Weighted Anderson clusters for the spin-(3/2, ½, ½) Heisenberg diamond chain

Each cell n ∈ ℤ has spins aₙ, bₙ and cₙ of lengths 3/2, ½ and ½ (ħ = 1), and

H = Σₙ [aₙ·bₙ + aₙ·cₙ + bₙ·aₙ₊₁ + cₙ·aₙ₊₁ + 1.5 bₙ·cₙ].

Bound the ground-state energy per cell, e, by sharing each coupling among its copies in a finite cluster, equally and then optimally.

Gaps come from the printed, rounded bounds.

If the translates of K add up to H, then e is at least K's lowest level. All bounds are verified and rounded outwards. On the consecutive sites a₁, b₁, c₁, a₂ (written a₁…a₂), equal shares give

K = a₁·b₁ + a₁·c₁ + b₁·a₂ + c₁·a₂ + (3/2) b₁·c₁.

For total spin 2, with a₁ + b₁ and a₁ + b₁ + c₁ of lengths (1, ½), (1, 3/2), (2, 3/2) or (2, 5/2), the matrix is [[−21/8, 5/4, √15/4, 0], [5/4, −15/16, 3√15/80, 3√35/20], [√15/4, 3√15/80, −81/80, 3√21/20], [0, 3√35/20, 3√21/20, 23/40]]. The sectors of K begin at −1.625 for total spin 0 (2 multiplets), −2.625 for 1 (4), −3.625 for 2 (4), −1.125 for 3 (3) and 3.375 for 4 (1). So e ≥ −3.625.

On a₁…a₃, equal shares give

K = (1/2) (a₁·b₁ + a₂·b₂ + a₁·c₁ + a₂·c₂ + b₁·a₂ + b₂·a₃ + c₁·a₂ + c₂·a₃) + (3/4) (b₁·c₁ + b₂·c₂).

The lowest sectors of K begin at −2.976 for total spin ½ (29 multiplets), −3.284 for 3/2 (46), −3.5614 for 5/2 (45) and −2.375 for 7/2 (32). So e ≥ −3.562.

The lowest multiplet has ⟨a₁·b₁⟩ = −1.03 and ⟨a₂·b₂⟩ = −0.94; ⟨a₁·c₁⟩ = −1.03 and ⟨a₂·c₂⟩ = −0.94; ⟨b₁·a₂⟩ = −0.94 and ⟨b₂·a₃⟩ = −1.03; ⟨c₁·a₂⟩ = −0.94 and ⟨c₂·a₃⟩ = −1.03. To first order, moving part of a positive coupling to a copy with a higher mean raises the level. Optimizing and rounding gives

K = 0.45 a₁·b₁ + 0.55 a₂·b₂ + 0.45 a₁·c₁ + 0.55 a₂·c₂ + 0.55 b₁·a₂ + 0.45 b₂·a₃ + 0.55 c₁·a₂ + 0.45 c₂·a₃ + 0.75 b₁·c₁ + 0.75 b₂·c₂.

The lowest sectors of K begin at −3.014 for total spin ½, −3.292 for 3/2, −3.55104 for 5/2 and −2.391 for 7/2. So e ≥ −3.552. This cluster's −3.551 in the table below uses the shares before rounding.

Matrix-product states of bond dimension χ give e ≤ −3.231 (χ = 2), −3.471 (χ = 4) and −3.486 (χ = 8 to 48). For 10 of the 19 clusters tried, picked by their results, the table has the lower bound with equal shares, that level's total spin, and the bound with optimized shares. A gap is the distance to −3.486 as a fraction of |e| ≈ 3.486.

cluster | spins | states | equal shares | total spin | gap | optimized | gap | time
a₁…a₂ | 4 | 64 | −3.625 | 2 | 4.0% | −3.625 | 4.0% | 0.01 s
a₁…b₂ | 5 | 128 | −3.734 | 3/2 | 7.1% | −3.625 | 4.0% | 0.02 s
a₁…c₂ | 6 | 256 | −3.753 | 1 | 7.7% | −3.625 | 4.0% | 0.02 s
a₁…a₃ | 7 | 1024 | −3.562 | 5/2 | 2.2% | −3.551 | 1.9% | 0.03 s
b₁…c₃ | 8 | 1024 | −3.947 | 0 | 13% | −3.62501 | 4.0% | 0.07 s
a₁…b₃ | 8 | 2048 | −3.632 | 2 | 4.2% | −3.551 | 1.9% | 0.1 s
c₁…a₄ | 8 | 2048 | −3.632 | 2 | 4.2% | −3.551 | 1.9% | 0.1 s
a₁…c₃ | 9 | 4096 | −3.654 | 3/2 | 4.8% | −3.550 | 1.8% | 0.2 s
a₁…a₄ | 10 | 16384 | −3.537 | 3 | 1.5% | −3.524 | 1.1% | 0.8 s
b₁…c₄ | 11 | 16384 | −3.764 | ½ | 8.0% | −3.550 | 1.8% | 3 s

So −3.524 ≤ e ≤ −3.486. The lower bound comes from the row a₁…a₄, whose shares are listed below. The cluster b₁…c₃, which cuts a₁·b₁, a₁·c₁ on the left and b₃·a₄, c₃·a₄ on the right, leaves an optimized gap of 0.13901, which is 2.1 times the 0.065 of c₁…a₄, which cuts a₁·c₁, b₁·a₂, b₁·c₁ on the left and a₄·b₄, a₄·c₄ on the right. On c₁…a₄ optimizing gains 0.081. With the rest kept equal, reweighting aₙ·bₙ, aₙ·cₙ, bₙ·aₙ₊₁ and cₙ·aₙ₊₁ alone recovers over 99.9% of the unrounded gain; bₙ·cₙ alone, under 0.1%.

On a₁…a₄, the rounded shares below, listed from left to right, prove e ≥ −3.524. At the optimum, some state of the lowest level gives all copies of a term one mean. The means are uncertified.

term | copies' means at equal shares | new shares | common mean at the optimum | trial state
aₙ·bₙ | −1.03, −0.97, −0.94 | 0.22, 0.48, 0.3 | −0.975 | −0.965
aₙ·cₙ | −1.03, −0.97, −0.94 | 0.22, 0.48, 0.3 | −0.975 | −0.965
bₙ·aₙ₊₁ | −0.94, −0.97, −1.03 | 0.3, 0.48, 0.22 | −0.975 | −0.965
cₙ·aₙ₊₁ | −0.94, −0.97, −1.03 | 0.3, 0.48, 0.22 | −0.975 | −0.965
bₙ·cₙ | 0.25, 0.25, 0.25 | 0.5, 0.5, 0.5 | 0.250 | 0.250

Periodic rings have the uncertified energies per cell −3.6250 for 2 cells (below [−3.524, −3.486]), −3.5237 for 3 (inside) and −3.4996 for 4 (inside).

With coupling J on bₙ·cₙ, the cluster a₁…a₃ has these rounded best shares. The upper bounds use χ ≤ 16.

J | equal-share bound | shares of aₙ·bₙ | aₙ·cₙ | bₙ·aₙ₊₁ | cₙ·aₙ₊₁ | bₙ·cₙ | e ≥ | e ≤
0.375 | −3.843 | 0.45, 0.55 | 0.45, 0.55 | 0.55, 0.45 | 0.55, 0.45 | 0.1875, 0.1875 | −3.833 | −3.768
0.75 | −3.749 | 0.45, 0.55 | 0.45, 0.55 | 0.55, 0.45 | 0.55, 0.45 | 0.375, 0.375 | −3.739 | −3.674
2.25 | −3.374 | 0.45, 0.55 | 0.45, 0.55 | 0.55, 0.45 | 0.55, 0.45 | 1.125, 1.125 | −3.364 | −3.299
3 | −3.187 | 0.45, 0.55 | 0.45, 0.55 | 0.55, 0.45 | 0.55, 0.45 | 1.5, 1.5 | −3.177 | −3.111